Temple's inequality for the spin-3/2 XXZ model on an open chain of three sites

The bonds ⟨ij⟩ are 1–2, 2–3. H = Σ J [SᵢˣSⱼˣ + SᵢʸSⱼʸ + Δ SᵢᶻSⱼᶻ], in the sector whose total Sᶻ is N below its maximum. Enclose the lowest eigenvalue E₀ for
  (a) N = 3; J = 4; Δ = 0
  (b) N = 3; J = 4; Δ = −1/2
  (c) N = 3; J = 4; Δ = −2

Bounds on energies and overlaps are rounded outwards (lower ones down, upper ones up). Percentages come from the rounded numbers as printed.

(a) Turn site 2 by π about z, which reverses the sign of the transverse terms (Marshall). Label each site by its number m of steps down from Sᶻ = 3/2, and write each coefficient as ψ times the root of the product of the binomial coefficients C(3, m). No off-diagonal element is positive, so by Perron–Frobenius some ground state is nonnegative and has every symmetry. Up to the site permutation (1 3), the amplitudes (with their weights) are ψ₁ on 300 (2), ψ₂ on 210 (18), ψ₃ on 201 (18), ψ₄ on 120 (18), ψ₅ on 111 (27), ψ₆ on 030 (1). The weight w counts the configurations that share an amplitude, times that product. H is symmetric for the squared norm Σ wψ², and ⟨H⟩ = Σ wψ(Hψ)/Σ wψ². On the amplitudes, H acts as
  (Hψ)₁ = −18ψ₂
  (Hψ)₂ = −2ψ₁ − 6ψ₃ − 8ψ₄
  (Hψ)₃ = −6ψ₂ − 12ψ₅
  (Hψ)₄ = −8ψ₂ − 12ψ₅ − 2ψ₆
  (Hψ)₅ = −8ψ₃ − 8ψ₄
  (Hψ)₆ = −36ψ₄

Delete row and column 4. What is left maps (3, 2, 3, 2, 1) to (−36, −24, −36, −24, 0), so none of its levels is below the smallest entry-by-entry ratio of the second vector to the first (Barta). By interlacing, the second level of these equations is at least β = −12. Then ⟨(H − E₀)(H − β)⟩ ≥ 0 gives E₀ ≥ ⟨H⟩ − σ²/(β − ⟨H⟩), for a state of variance σ² with ⟨H⟩ < β (Temple), while E₀ ≤ ⟨H⟩.

ψ = (1, 1, 1, 1, 1, 2) has Hψ = (−18, −16, −18, −24, −16, −36), and
  ⟨ψ|ψ⟩ = 2 + 18 + 18 + 18 + 27 + 4 = 87
  ⟨ψ|Hψ⟩ = −36 − 288 − 324 − 432 − 432 − 72 = −1584
  ⟨Hψ|Hψ⟩ = 648 + 4608 + 5832 + 10368 + 6912 + 1296 = 29664
So ⟨H⟩ = −1584/87 = −528/29 ≤ −18.2068 and σ² = 29664/87 − (1584/87)² ≈ 9.4744. In terms of the three sums, Temple's bound is (β⟨ψ|Hψ⟩ − ⟨Hψ|Hψ⟩)/(β⟨ψ|ψ⟩ − ⟨ψ|Hψ⟩), so E₀ ≥ [−12·(−1584) − 29664]/[−12·87 + 1584] = −296/15 ≥ −19.7334.

ψ = (6, 6, 6, 8, 6, 15) has Hψ = (−108, −112, −108, −150, −112, −288), and
  ⟨ψ|ψ⟩ = 72 + 648 + 648 + 1152 + 972 + 225 = 3717
  ⟨ψ|Hψ⟩ = −1296 − 12096 − 11664 − 21600 − 18144 − 4320 = −69120
  ⟨Hψ|Hψ⟩ = 23328 + 225792 + 209952 + 405000 + 338688 + 82944 = 1285704
So ⟨H⟩ = −69120/3717 = −7680/413 ≤ −18.5956 and σ² = 1285704/3717 − (69120/3717)² ≈ 0.1004. Then E₀ ≥ [−12·(−69120) − 1285704]/[−12·3717 + 69120] ≥ −18.6109. This state's squared overlap with the ground state is at least (β − ⟨H⟩)/(β − E₀) (Eckart), and so by the lower bound at least 0.997.

Hence −18.6109 ≤ E₀ ≤ −18.5956, a gap of 0.082% of the trial energy's depth below the best unsymmetrized configuration (at 0). Numerically (uncertified) E₀ ≈ −18.6021, so the lower bound has 58% of the slack.

(b) Now
  (Hψ)₁ = −18ψ₂
  (Hψ)₂ = −2ψ₁ − ψ₂ − 6ψ₃ − 8ψ₄
  (Hψ)₃ = −6ψ₂ − 12ψ₅
  (Hψ)₄ = −8ψ₂ + 2ψ₄ − 12ψ₅ − 2ψ₆
  (Hψ)₅ = −8ψ₃ − 8ψ₄ − ψ₅
  (Hψ)₆ = −36ψ₄ + 9ψ₆

Delete row and column 4. What is left maps (3, 2, 3, 2, 1) to (−36, −26, −36, −26, 9), so β = −13.

ψ = (3, 3, 3, 3, 3, 4) has Hψ = (−54, −51, −54, −62, −51, −72), and
  ⟨ψ|ψ⟩ = 18 + 162 + 162 + 162 + 243 + 16 = 763
  ⟨ψ|Hψ⟩ = −324 − 2754 − 2916 − 3348 − 4131 − 288 = −13761
  ⟨Hψ|Hψ⟩ = 5832 + 46818 + 52488 + 69192 + 70227 + 5184 = 249741
So ⟨H⟩ = −13761/763 ≤ −18.0353 and σ² = 249741/763 − (13761/763)² ≈ 2.0394. Then E₀ ≥ [−13·(−13761) − 249741]/[−13·763 + 13761] ≥ −18.4404.

ψ = (7, 7, 7, 8, 7, 11) has Hψ = (−126, −127, −126, −146, −127, −189), and
  ⟨ψ|ψ⟩ = 98 + 882 + 882 + 1152 + 1323 + 121 = 4458
  ⟨ψ|Hψ⟩ = −1764 − 16002 − 15876 − 21024 − 24003 − 2079 = −80748
  ⟨Hψ|Hψ⟩ = 31752 + 290322 + 285768 + 383688 + 435483 + 35721 = 1462734
So ⟨H⟩ = −80748/4458 ≤ −18.1130 and σ² = 1462734/4458 − (80748/4458)² ≈ 0.0316. Then E₀ ≥ [−13·(−80748) − 1462734]/[−13·4458 + 80748] ≥ −18.1193. This state's squared overlap with the ground state is at least 0.998.

Hence −18.1193 ≤ E₀ ≤ −18.1130, a gap of 0.037% of the trial energy's depth below the best unsymmetrized configuration (at −1). Numerically E₀ ≈ −18.11411, so the lower bound has 82% of the slack.

(c) Now
  (Hψ)₁ = −18ψ₂
  (Hψ)₂ = −2ψ₁ − 4ψ₂ − 6ψ₃ − 8ψ₄
  (Hψ)₃ = −6ψ₂ − 12ψ₅
  (Hψ)₄ = −8ψ₂ + 8ψ₄ − 12ψ₅ − 2ψ₆
  (Hψ)₅ = −8ψ₃ − 8ψ₄ − 4ψ₅
  (Hψ)₆ = −36ψ₄ + 36ψ₆

Delete row and column 5. What is left maps (3, 2, 1, 1, 1) to (−36, −28, −12, −10, 0), so β = −14.

ψ = (4, 4, 4, 3, 4, 2) has Hψ = (−72, −72, −72, −60, −72, −36), and
  ⟨ψ|ψ⟩ = 32 + 288 + 288 + 162 + 432 + 4 = 1206
  ⟨ψ|Hψ⟩ = −576 − 5184 − 5184 − 3240 − 7776 − 72 = −22032
  ⟨Hψ|Hψ⟩ = 10368 + 93312 + 93312 + 64800 + 139968 + 1296 = 403056
So ⟨H⟩ = −22032/1206 = −1224/67 ≤ −18.2686 and σ² = 403056/1206 − (22032/1206)² ≈ 0.4651. Then E₀ ≥ [−14·(−22032) − 403056]/[−14·1206 + 22032] = −2628/143 ≥ −18.3777.

ψ = (15, 15, 15, 12, 15, 8) has Hψ = (−270, −276, −270, −220, −276, −144), and
  ⟨ψ|ψ⟩ = 450 + 4050 + 4050 + 2592 + 6075 + 64 = 17281
  ⟨ψ|Hψ⟩ = −8100 − 74520 − 72900 − 47520 − 111780 − 1152 = −315972
  ⟨Hψ|Hψ⟩ = 145800 + 1371168 + 1312200 + 871200 + 2056752 + 20736 = 5777856
So ⟨H⟩ = −315972/17281 ≤ −18.2843 and σ² = 5777856/17281 − (315972/17281)² ≈ 0.0296. Then E₀ ≥ [−14·(−315972) − 5777856]/[−14·17281 + 315972] ≥ −18.2913. This state's squared overlap with the ground state is at least 0.998.

Hence −18.2913 ≤ E₀ ≤ −18.2843, a gap of 0.049% of the trial energy's depth below the best unsymmetrized configuration (at −4). Numerically E₀ ≈ −18.28554, so the lower bound has 82% of the slack.